Building a superpotential for the Hellmann pseudopotential, one function at a time

In the continuum in three dimensions, H = −½∇² + V(r) in atomic units, with V(r) = −1/r + 0.5e^(−r)/r. Bound the lowest level E with ℓ = 0 and with ℓ = 1 by factorizing H. Errors are relative to the binding energy.

Bounds are rounded outwards (lower ones down, upper ones up). Errors come from the printed numbers, unless stated otherwise.

For ℓ = 0 and any φ(r), let A = d/dr − 1/r + φ. On reduced radial functions H = ½A†A + L, where L = V + ½(φ′ + 2φ/r − φ²), so E ≥ inf L (Barta), as A†A ≥ 0. If the solution of Au = 0 has a finite norm and energy, it gives the upper bound ⟨L⟩. Maximizing inf L is a convex problem. Of 27 candidate terms, each step adds the one that does best and can be rounded and proved in interval arithmetic, with near ties going to the shorter formula. A few of the others, picked by rank, are compared with it, using unrounded and uncertified optima. The tables give each step's bounds, L at a few radii, and the time to round and prove the lower bound. Errors are measured from the middle of the node count's interval.

1. Alone, a constant leaves an error of 10%. Using 1/(5 + r) instead would make it 2.6 times as large, and using e^(−0.2r) instead would make it 3.1 times as large. With φ = 0.7, L = −0.3/r − 0.245 + 0.5e^(−r)/r ≥ −0.372, tightest at r ≈ 1.4. Here u = r exp(−0.7r).
2. Adding r/√(4 + r²) removes 94% of the error. That gain would be 95% as large with r e^(−0.2r), 87% with r e^(−0.04r²) and under 1% with 1/r. With φ = 0.523 + 0.251r/√(4 + r²), L = −0.477/r − 0.1367645 + 0.3765/√(4 + r²) − 0.131273r/√(4 + r²) − 0.0315005r²/(4 + r²) − 0.1255r²/(4 + r²)^(3/2) + 0.5e^(−r)/r ≥ −0.3394, tightest at r ≈ 0.59 and 2.3. Here u = r exp(−0.523r − 0.251√(4 + r²)).
3. Adding 1/(2 + r) removes 59% of the error. That gain would be 91% as large with r e^(−r²), 57% with r/√(25 + r²) and under 1% with 1/r. With φ = 0.664 + 0.158r/√(4 + r²) − 0.2978/(2 + r), L = −0.336/r − 0.220448 + 0.237/√(4 + r²) − 0.104912r/√(4 + r²) − 0.2978/(r(2 + r)) + 0.1977392/(2 + r) − 0.012482r²/(4 + r²) + 0.0470524r/((2 + r)√(4 + r²)) + 0.10455758/(2 + r)² − 0.079r²/(4 + r²)^(3/2) + 0.5e^(−r)/r ≥ −0.33823, tightest at r ≈ 0.68 and 2.3.
4. Adding r e^(−r²) removes 66% of the error. That gain would be 86% as large with r e^(−2r). With φ = 0.646 + 0.1758r/√(4 + r²) − 0.2794/(2 + r) + 0.0081r e^(−r²), φ′ = 0.7032/(4 + r²)^(3/2) + 0.2794/(2 + r)² + 0.0081(1 − 2r²)e^(−r²) and L ≥ −0.33769, tightest at r ≈ 0.42, 1.4, 2.7 and ∞.
5. Adding r e^(−2r) removes 46% of the error. That gain would be 79% as large with r/(0.25 + r²). With φ = 0.636 + 0.1856r/√(4 + r²) − 0.2717/(2 + r) + 0.0045r e^(−r²) + 0.029r e^(−2r), φ′ = 0.7424/(4 + r²)^(3/2) + 0.2717/(2 + r)² + 0.0045(1 − 2r²)e^(−r²) + 0.029(1 − 2r)e^(−2r) and L ≥ −0.33756, tightest at r ≈ 1.2 and 2.7.

A validated node count gives −0.337407716 < E < −0.337407714.
step | lower | error | upper | error | L(0.3) | L(0.98) | L(1.9) | L(3.2) | L(6) | time
1 | −0.372 | 10% | −0.3359 | 0.45% | −0.010 | −0.360 | −0.364 | −0.332 | −0.295 | 5 ms
2 | −0.3394 | 0.59% | −0.337393 | 0.0044% | −0.3274 | −0.3377 | −0.3389 | −0.3376 | −0.3273 | 30 ms
3 | −0.33823 | 0.24% | −0.3374059 | 0.00054% | −0.32808 | −0.33775 | −0.33808 | −0.33760 | −0.33505 | 80 ms
4 | −0.33769 | 0.084% | −0.33740737 | 0.00010% | −0.33675 | −0.33736 | −0.33757 | −0.33755 | −0.33577 | 0.1 s
5 | −0.33756 | 0.045% | −0.33740744 | 0.000082% | −0.33720 | −0.33752 | −0.33746 | −0.33743 | −0.33592 | 0.2 s

Refitting without one term multiplies the final unrounded error by 23 (a constant), 19 (r/√(4 + r²)), 5.1 (1/(2 + r)), 2.5 (r e^(−r²)) and 1.9 (r e^(−2r)). At step 2 the dual optimum (uncertified), the lowest-energy distribution that these terms can't rule out, puts probabilities 0.20 and 0.80 at r ≈ 0.595 and 2.28. Its ⟨r⟩ ≈ 1.94 and ⟨V⟩ ≈ −0.576 compare with the true 2.10 and −0.576.

For ℓ = 1, L = V + ½(φ′ + 4φ/r − φ²).

1. Alone, a constant leaves an error of 4.0%. Using 1/(20 + r) instead would make it 3.2 times as large, and using e^(−0.05r) instead would make it 3.6 times as large. With φ = 0.48, L = −0.04/r − 0.1152 + 0.5e^(−r)/r ≥ −0.123, tightest at r ≈ 4.2. Here u = r² exp(−0.48r).
2. Adding r e^(−r) removes 80% of the error. That gain would be 77% as large with r e^(−0.01r²). With φ = 0.472 − 0.168r e^(−r), L = −0.056/r − 0.111392 + 0.5e^(−r)/r − 0.42e^(−r) + 0.163296r e^(−r) − 0.014112r²e^(−2r) ≥ −0.11928, tightest at r ≈ 2.1 and 5.2. Here u = r² exp(−0.472r − 0.168e^(−r) − 0.168r e^(−r)).
3. Adding 1/(1 + r) removes 46% of the error. That gain would be 90% as large with r/(1 + r²). With φ = 0.4874 − 0.11r e^(−r) − 0.098/(1 + r), L = −0.0252/r − 0.11877938 − 0.196/(r(1 + r)) + 0.0477652/(1 + r) + 0.044198/(1 + r)² + 0.5e^(−r)/r − 0.275e^(−r) + 0.108614r e^(−r) − 0.01078r e^(−r)/(1 + r) − 0.00605r²e^(−2r) ≥ −0.11884, tightest at r ≈ 2.3 and 5.8.

A validated node count gives −0.1183238 < E < −0.1183237.
step | lower | error | upper | error | L(1) | L(3) | L(5) | L(7.7) | L(10) | time
1 | −0.123 | 4.0% | −0.11789 | 0.37% | 0.0287 | −0.1202 | −0.1225 | −0.1204 | −0.1192 | 5 ms
2 | −0.11928 | 0.81% | −0.118304 | 0.017% | −0.0798 | −0.11860 | −0.11926 | −0.11826 | −0.11693 | 30 ms
3 | −0.11884 | 0.44% | −0.118313 | 0.0091% | −0.0871 | −0.11852 | −0.11875 | −0.11862 | −0.11833 | 60 ms

At step 2 the dual optimum (uncertified), the lowest-energy distribution that these terms can't rule out, puts probabilities 0.14 and 0.86 at r ≈ 2.03 and 5.30. Its ⟨r⟩ ≈ 4.84 and ⟨V⟩ ≈ −0.226 compare with the true 5.36 and −0.224.

These factorizations alone put the excitation energy between 0.21856 and 0.21925.